Euler–Rayleigh sums for a finite-range well on the half-line

A particle on the half-line x > 0, with ψ(0) = 0, has H = p² − λv, with ħ = 1, v = x²(1 − x²) for 0 < x < 1 and v = 0 beyond. Enclose the coupling λ₁ above which it has a negative level. Also bound the next such coupling λ₂ with the same symmetry.

Bounds are rounded outwards (lower ones down, upper ones up). Gaps and percentages come from the rounded numbers as printed.

Writing ψ = xf(x) makes f a radial function in 3 dimensions, with ∇²f = f″ + 2f′/x and weight x². At zero energy f ∝ 1/x outside, so f′(1) = −f(1). The regular solution of −∇²f = λvf is Σ(−λ)ᵏfₖ, with f₀ = 1, and each xⁿ in vfₖ puts xⁿ⁺²/((n + 2)(n + 3)) into fₖ₊₁. With cₖ = fₖ(1) + fₖ′(1), Σ(−λ)ᵏcₖ is entire of order ½ and equals Π(1 − λ/λⱼ). Newton's identities give sₖ = Σλⱼ⁻ᵏ, and sₖ^(−1/k) < λ₁ < sₖ₋₁/sₖ.

Order 1:
  f₁ = x⁴/20 − x⁶/42
  c₁ = 1/4 − 1/6 = 1/12
  s₁ = c₁ = 1/12
so λ₁ ≥ 12.

Order 2:
  f₂ = x⁸/1440 − 31x¹⁰/46200 + x¹²/6552
  c₂ = 1/160 − 31/4200 + 1/504 = 43/50400
  s₂ = c₁s₁ − 2c₂ = 1/144 − 43/25200 = 11/2100
so λ₁ ≥ 13.816 and λ₁ ≤ 15.91.

Order 3:
  f₃ = x¹²/224640 − 757x¹⁴/116424000 + 53x¹⁶/17503200 − x¹⁸/2240784
  c₃ = 1/17280 − 757/7761600 + 53/1029600 − 1/117936 = 6059/1816214400
  s₃ = c₁s₂ − c₂s₁ + 3c₃ = 11/25200 − 43/604800 + 6059/605404800 = 947/2522520
so λ₁ ≥ 13.862 and λ₁ ≤ 13.9527.

So 13.8620 ≤ λ₁ ≤ 13.9527, a gap of 0.65% of λ₁ itself. Numerically (uncertified) λ₁ ≈ 13.86424. On the same scale the lower bounds 12.0000, 13.8160 and 13.8620 miss it by 13%, 0.35% and 0.016%, and the upper bounds 15.9100 and 13.9527 by 15% and 0.64%.

Removing the first term from s₂, which works best, gives λ₂ ≥ (11/2100 − 1/13.9527²)^(−1/2) ≥ 99.3, against about 181.1 (uncertified).